Bounds from closed walks for the Falicov–Kimball model on the diamond chain at n = 1

Spin-½ electrons move on an infinite one-dimensional lattice with sites A, B and C in each cell. Each cell's bonds, with the far end's cell offset in brackets, are A–B, A–C, B–A(1), C–A(1). Coordination numbers are 4 for A, and 2 for B and C.

  H = −Σ_bonds t↑ T↑_ij + Σ_sites U d_i,

with T↑_ij = c†_i↑ c_j↑ + h.c., n_i = n_i↑ + n_i↓ and d_i = n_i↑ n_i↓. Here t↑ = 1 and U = 10. There is n = 1 electron per site, with any magnetization, and e is the ground-state energy per site. What do closed walks prove about e and ⟨d⟩?

Bounds are rounded outwards (lower ones down, upper ones up), and quadrature weights so that they add up to 1.

The Langer–Mattis bound. The lattice is bipartite, with A on one side and B and C on the other, so averaging over particle–hole conjugation makes every ⟨n_iσ⟩ = ½. Then b_iσ = (2n_i,−σ − 1)c_iσ has {b, b†} = 1 and ⟨{c, b†}⟩ = 0, so c and b obey Pauli's principle as two orbitals would. Since d = (c†b + b†c)/4 + n_σ/2, H is quadratic in them apart from U/4 per site, and a level ε of the spin-up hopping matrix gives the block [[ε, 2.5], [2.5, 0]] for spin up, which takes all of U. Filling the negative levels gives
  e ≥ 2.5 − avg √(0.25ε² + 6.25),
where avg is the mean over that matrix's spectrum. Freezing the down spins on either sublattice, with equal probability, puts the up spins in a staggered potential ±5, so
  e ≤ 2.5 − avg √(0.25ε² + 6.25). The two expressions agree, so this is the exact energy.

At wave number k the levels solve ε³ − (4 + 4 cos k)ε = 0. Let w count the walks of j steps to each site. Then Σw², averaged over the start, is M_2j = avg ε^2j.
  From A, by j:
    1: 1 on B(−1), C(−1), B, C. Σw² = 4.
    2: 4 on A; 2 on A(−1), A(1). Σw² = 24.
    3: 6 on B(−1), C(−1), B, C; 2 on B(−2), C(−2), B(1), C(1). Σw² = 160.
    4: 24 on A; 16 on A(−1), A(1); 4 on A(−2), A(2). Σw² = 1120.
    5: 40 on B(−1), C(−1), B, C; 20 on B(−2), C(−2), B(1), C(1); 4 on B(−3), C(−3), B(2), C(2). Σw² = 8064.
    6: 160 on A; 120 on A(−1), A(1); 48 on A(−2), A(2); 8 on A(−3), A(3). Σw² = 59136.
  From B (and likewise C), by j:
    1: 1 on A, A(1). Σw² = 2.
    2: 2 on B, C; 1 on B(−1), C(−1), B(1), C(1). Σw² = 12.
    3: 6 on A, A(1); 2 on A(−1), A(2). Σw² = 80.
    4: 12 on B, C; 8 on B(−1), C(−1), B(1), C(1); 2 on B(−2), C(−2), B(2), C(2). Σw² = 560.
    5: 40 on A, A(1); 20 on A(−1), A(2); 4 on A(−2), A(3). Σw² = 4032.
    6: 80 on B, C; 60 on B(−1), C(−1), B(1), C(1); 24 on B(−2), C(−2), B(2), C(2); 4 on B(−3), C(−3), B(3), C(3). Σw² = 29568.
So M_2 = (4 + 2 × 2)/3 = 8/3, M_4 = (24 + 2 × 12)/3 = 16, M_6 = (160 + 2 × 80)/3 = 320/3, M_8 = (1120 + 2 × 560)/3 = 2240/3, M_10 = 5376 and M_12 = 39424.

In x = ε², the square root has negative even derivatives and positive odd ones. So Gauss's quadrature overestimates its mean, and Radau's, with an extra node at x = 0, underestimates it.
  One Gauss node, at M_2: e ≥ 2.5 − √(0.25 × 8/3 + 6.25) ≥ −0.1300.
  One Radau node, at M_4/M_2 = 6 with weight M_2²/M_4 = 4/9: 2.5 − (5/9) × 2.5 − (4/9)√(0.25 × 6 + 6.25) gives e ≤ −0.1261.
More nodes are zeros of the orthogonal polynomials P_(j+1) = εP_j − a_j P_(j−1), with a_j = 8/3, 10/3, 1.2, 2.8, 10/7, 18/7. Each sum is of weight × square root, and its bound is certified from unrounded values.
  Gauss, to M_6: 5x² − 36x + 16 = 0 at 0.47590 and 6.72410; 0.64938 × 2.52368 + 0.35062 × 2.81621 ≈ 2.62625, so e ≥ −0.1263.
  Radau, to M_8: x² − 10x + 20 = 0 at 2.76393 and 7.23607; 0.46667 × 2.50000 + 0.26666 × 2.63457 + 0.26667 × 2.83884 ≈ 2.62624, so e ≤ −0.1262.
  Gauss, to M_10: 7x³ − 80x² + 212x − 32 = 0 at 0.16053, 3.82699 and 7.44105; 0.54053 × 2.50801 + 0.23216 × 2.68454 + 0.22731 × 2.84785 ≈ 2.62624, so e ≥ −0.1263.
  Radau, to M_12: x³ − 14x² + 56x − 56 = 0 at 1.50604, 4.89008 and 7.60388; 0.42857 × 2.50000 + 0.19047 × 2.57420 + 0.19048 × 2.73359 + 0.19048 × 2.85499 ≈ 2.62625, so e ≤ −0.1262.
Walks of 16, 24 or 32 steps give −0.12625 ≤ e ≤ −0.12624, in <0.1 s.

Anderson's bound instead spreads one cell of H − μN over equivalent terms of an operator h on the sites A0 B0 C0 A1 B1 C1, numbered from 1, and takes its lowest level over all particle numbers. Sites are named by position, so B1 is site B of cell 1. The best weights, at μ = 5, round to
  h = −(T↑_12 + T↑_13)/2 − 2(T↑_24 + T↑_34)/2 − (T↑_45 + T↑_46)/2 + 10 d_4 + 20(d_2 + d_3)/2 − 5 n_4 − 10(n_2 + n_3)/2.
With 0, 1, 2, … electrons the lowest levels are about 0.00, −6.49, −11.49, −15.29, −15.385, −15.385, −15.385, −15.385, −15.385, −15.29, −11.49, −6.49, 0.00. The proved minimum gives e ≥ [−15.38517 + 5 × 3]/3 = −0.12839.
Below, U varies, and the best bounds' gap is relative to |upper bound|.
U | Langer–Mattis | cluster | upper bound | gap
2.5 | −0.34001 | −0.36950 | −0.34000 | last digit
5 | −0.22331 | −0.23386 | −0.22330 | last digit
10 | −0.12625 | −0.12839 | −0.12624 | last digit
20 | −0.06570 | −0.06602 | −0.06569 | last digit
40 | −0.03321 | −0.03326 | −0.03320 | last digit
The cluster is better in no row.

Thus, at U = 10, −0.12625 ≤ e ≤ −0.12624. The lower bound comes from walks of 32 steps, by a separate certificate that is not shown. Since e is concave in U with slope ⟨d⟩, the chord to U = 20 gives ⟨d⟩ ≥ (−0.06570 + 0.12624)/10 ≥ 0.006, and that to U = 5 gives ⟨d⟩ ≤ (−0.12624 + 0.22331)/5 ≤ 0.020. Uncertified, the exact formula's slope is 0.011, and a matrix-product state with about the energy of the upper bound has 0.011.